Temple and Schur bounds for V₄ as a centred triangle

All 4 sites are V⁴⁺ (s = 1/2). H = Σ J Sᵢ·Sⱼ over 6 bonds (model values, cm⁻¹):
J = 140 on 1–2
J = 120 on 1–3, 1–4
J = 100 on 2–3, 2–4, 3–4
Bound E(S), the lowest energy of total spin S, and find the ground state's spin.

Bounds are rounded outwards (lower ones down, upper ones up), and the squared elements w and the terms of Schur's sum are rounded up. Errors and differences come from the printed numbers.

With S(…) summing spins, H is H₀ = 100 S₂·S₄ + 100 S(2,4)·S₃ + 120 S₁·S(2,3,4) plus V = 20 S₁·S₂. If S(2,4) and S(2,3,4) have spins a and b, H₀ has Kambe's levels ε = −10 b(b+1) + 60 S(S+1) − 157.5. Also 20 S₁·S₂ ≥ −20×(1/2)×(1/2 + 1) = −15.

By Weyl, a sector's nth level is at least its nth ε − 15; ρ is this bound for n = 2. Its first Kambe state has ⟨H⟩ = η ≥ E, where each bond of V adds J × projection factors × the dot product of the groups it joins. V's squared elements w to other states follow from 6j symbols, and only nonzero ones are listed. Temple gives E ≥ η − Σw/(ρ − η) if η < ρ. The Schur complement gives E ≥ L if L < ρ and Σ w/(ε − 15 − L) ≤ η − L.

S = 1, 3 multiplets: (a, b) = (1, 3/2) at ε = −75, (0, 1/2) at −45, (1, 1/2) at −45.
  η = −75 + 20×(1/3)×(−5/4) = −250/3, between −83.334 and −83.333, and ρ = −60.
  To (0, 1/2) at −45: w = 20²×1/6 < 66.67
  To (1, 1/2) at −45: w = 20²×1/18 < 22.23
  Temple: E ≥ −83.334 − 88.9/23.333 ≥ −87.15.
  Schur: L = −86.67 works, as 66.67/26.67 + 22.23/26.67 ≤ 2.5 + 0.834 = 3.334 ≤ 3.336.

S = 0, 2 multiplets: (a, b) = (0, 1/2) at ε = −165, (1, 1/2) at −165.
  η = −165 + 0 = −165. The lowest ε is degenerate, so Weyl's E ≥ −180 stands.

Diagonalization certifies −85.616 ≤ E(1) ≤ −85.615. Errors from that upper end, relative to η − E ≈ −83.333 + 85.615 = 2.282, with Schur and Ritz keeping the lowest Kambe states exactly:
  Weyl: ≥ −90 (192%)
  Temple: ≥ −87.15 (67%)
  1 state: ≥ −86.67 (46%), ≤ −83.333 (100%)
Second-order perturbation theory, −83.333 − 66.67/30 − 22.23/30 ≈ −86.30, is too low by 30% of η − E.

For other spins Weyl gives E(2) ≥ 150 from (1, 3/2). So S = 0 is lowest, by between −85.616 + 165 = 79.384 and −85.615 + 180 = 94.385 cm⁻¹.